Intermediate Hamiltonians for a sum of inverse powers in two dimensions

In the continuum in two dimensions, H = −∇² + V(r) (ħ = 1, mass ½), with V(r) = −6/r + 0.5/r⁴. Bound the lowest level E with m = 0 and with |m| = 1, by splitting off a solvable Coulomb Hamiltonian H₀ and projecting the rest on N functions. Errors, in brackets, are relative to the binding energy.

Bounds are rounded outwards (lower ones down, upper ones up), and the Sturmians' κ and Z in the safe direction. Errors come from the printed numbers.

Write H = H₀ + W with W > 0. By Cauchy–Schwarz, W ≥ Σ|i⟩(B⁻¹)ᵢⱼ⟨j| for any N functions, where Bᵢⱼ = ⟨i|1/W|j⟩. Bazley takes H₀'s lowest eigenstates, so the levels are bounded below by those of an N×N matrix, but capped at the first level of H₀ that is left out. Ritz's upper bound uses ⟨i|W|j⟩ in place of B⁻¹. Integrals and eigenvalues are enclosed in interval arithmetic, and errors are measured from the middle of a validated node count's interval. The tables give that matrix's lowest eigenvalue (the lower end of its enclosure), the cap, and the resulting bounds.

For m = 0, −3.16729 < E < −3.16728, and the next level is between −1.256 and −1.255. The base potential −6/r leaves W = 0.5/r⁴. H₀'s levels begin −36, −4 and −1.44, and its first two reduced radial functions are √r e^(−6r) and (1 − 4r)√r e^(−2r). In the first, ⟨1/W⟩ = 5/432 ≈ 0.01157407, whose inverse 86.4000 replaces a ⟨W⟩ that diverges. For N = 2, with normalized functions, B ≈ [[0.01157407, −0.05074368], [−0.05074368, 9.687500]] and B⁻¹ ≈ [[88.4308, 0.463206], [0.463206, 0.105652]].
N | matrix's lowest | cap | lower | Ritz | lower, next level
1 | 50.40 | −4 | −4.00 (26%) | infinite | −4.00 (219%)
2 | −3.898 | −1.44 | −3.90 (23%) | not tried | −1.44 (15%)
3 | −3.881 | −36/49 | −3.89 (23%) | not tried | −1.44 (15%)
4 | −3.874 | −4/9 | −3.88 (23%) | not tried | −1.44 (15%)
6 | −3.870 | −36/169 | −3.87 (22%) | not tried | −1.44 (15%)
The cap sets the lower bound on E at N = 1.

The deeper base −19/r, tuned for N = 6, has the levels −361, −361/9 and −14.44. In its lowest state, ⟨1/W⟩ ≈ 0.0001016523, whose inverse 9837.46 replaces a ⟨W⟩ that diverges. For N = 2, with normalized functions, B ≈ [[0.000101652, −0.000309289], [−0.000309289, 0.0172752]] and B⁻¹ ≈ [[10404.2, 186.274], [186.274, 61.2214]].
N | matrix's lowest | cap | lower | Ritz | lower, next level
1 | 9476.5 | −361/9 | −40.2 (1170%) | infinite | −40.2 (3100%)
2 | 17.65 | −14.44 | −14.5 (358%) | not tried | −14.5 (1050%)
3 | −2.714 | −361/49 | −7.37 (133%) | not tried | −7.37 (487%)
4 | −3.16967 | −361/81 | −4.46 (41%) | not tried | −4.46 (255%)
6 | −3.170102 | −361/169 | −3.1702 (0.092%) | not tried | −2.14 (70%)
The cap sets the lower bound on E at N = 1, 2, 3 and 4.

Bound Coulomb states are not complete, but the Sturmians Sₙ, which are √r e^(−κr) times Laguerre polynomials orthonormal in the weight 1/r, are. With a base −Z/r, they make H₀ + κ² diagonal, with entries 2κ(n + 0.5) − Z for n = 0, 1, …. Projecting W on Sₙ/r then proves E ≥ −κ² if that diagonal plus B⁻¹ is positive, and no omitted entry is negative. Any Z ≥ 6 keeps W positive, and Z is taken about as large as the omitted entries allow. The Ritz column uses its own κ, at which −κ² is its result. For N = 1, κ = 2 and Z = 6 give the entries −4 and 0, and B⁻¹ ≈ 5.33333 lifts the first to 1.3. For N = 2, κ = 1.803 and Z = 9 give the entries −7.197, −3.591 and 0.015. Then B ≈ [[0.0581191089, −0.0806226380], [−0.0806226380, 0.198053667]], and the sum [[32.329204, 16.090118], [16.090118, 8.0080164]] has determinant 0.00090.
N | κ | Z | lower | Sturmian Ritz | time
1 | 2 | 6 | −4.00 (26%) | infinite | 6 ms
2 | 1.803 | 9 | −3.251 (2.6%) | not tried | 0.1 s
3 | 1.7847 | 12.4 | −3.186 (0.59%) | not tried | 0.2 s
4 | 1.7813 | 16 | −3.1731 (0.18%) | not tried | 0.4 s
6 | 1.78041 | 23 | −3.1699 (0.083%) | not tried | 0.6 s
From below, six Sturmians beat the best result with six bound states.

For |m| = 1, −2.47859 < E < −2.47858, and the next level is between −1.06426 and −1.06425. With the base −6/r, H₀'s levels begin −4, −1.44 and −36/49, and its first two reduced radial functions are r^(3/2) e^(−2r) and (1 − 4r/5)r^(3/2) e^(−6r/5). In the first, ⟨1/W⟩ = 105/16 = 6.5625, whose inverse 0.152381 replaces a ⟨W⟩ that diverges. For N = 2, with normalized functions, B ≈ [[6.56250, −18.8924], [−18.8924, 334.201]] and B⁻¹ ≈ [[0.182000, 0.0102885], [0.0102885, 0.00357382]].
N | matrix's lowest | cap | lower | Ritz | lower, next level
1 | −3.848 | −1.44 | −3.85 (55%) | infinite | −1.44 (35%)
2 | −3.818 | −36/49 | −3.82 (54%) | not tried | −1.44 (35%)
3 | −3.807 | −4/9 | −3.81 (54%) | not tried | −1.44 (35%)
4 | −3.802 | −36/121 | −3.81 (54%) | not tried | −1.44 (35%)
6 | −3.797 | −0.16 | −3.80 (53%) | not tried | −1.44 (35%)

The deeper base −14/r, tuned for N = 6, has the levels −196/9, −7.84 and −4. In its lowest state, ⟨1/W⟩ ≈ 0.0328968, whose inverse 30.3981 replaces a ⟨W⟩ that diverges. For N = 2, with normalized functions, B ≈ [[0.03289677, −0.02296911], [−0.02296911, 0.1542132]] and B⁻¹ ≈ [[33.9263, 5.05311], [5.05311, 7.23716]].
N | matrix's lowest | cap | lower | Ritz | lower, next level
1 | 8.62 | −7.84 | −7.84 (216%) | infinite | −7.84 (637%)
2 | −2.362 | −4 | −4.00 (61%) | not tried | −4.00 (276%)
3 | −2.48261 | −196/81 | −2.4827 (0.17%) | not tried | −2.42 (127%)
4 | −2.48258 | −196/121 | −2.4826 (0.16%) | not tried | −1.62 (52%)
6 | −2.48224 | −196/225 | −2.4823 (0.15%) | not tried | −1.0657 (0.14%)
The cap sets the lower bound on E at N = 1 and 2.

With Sturmians, the entries are 2κ(n + 1.5) − Z. For N = 1, κ = 1.599 and Z = 7.9 give the entries −3.103 and 0.095, and B⁻¹ ≈ 3.10536 lifts the first to 0.0024. For N = 2, κ = 1.5774 and Z = 11 give the entries −6.2678, −3.113 and 0.0418. Then B ≈ [[0.14956507, −0.041070081], [−0.041070081, 0.15216765]], and the sum [[0.9534465, 1.949016], [1.949016, 3.984739]] has determinant 0.00057.
N | κ | Z | lower | Sturmian Ritz | time
1 | 1.599 | 7.9 | −2.557 (3.2%) | infinite | 40 ms
2 | 1.5774 | 11 | −2.4882 (0.39%) | not tried | 0.1 s
3 | 1.5756 | 14.1 | −2.4826 (0.16%) | not tried | 0.2 s
4 | 1.57519 | 17 | −2.4813 (0.11%) | not tried | 0.3 s
6 | 1.57484 | 23 | −2.4802 (0.065%) | not tried | 0.6 s
From below, four Sturmians beat the best result with six bound states.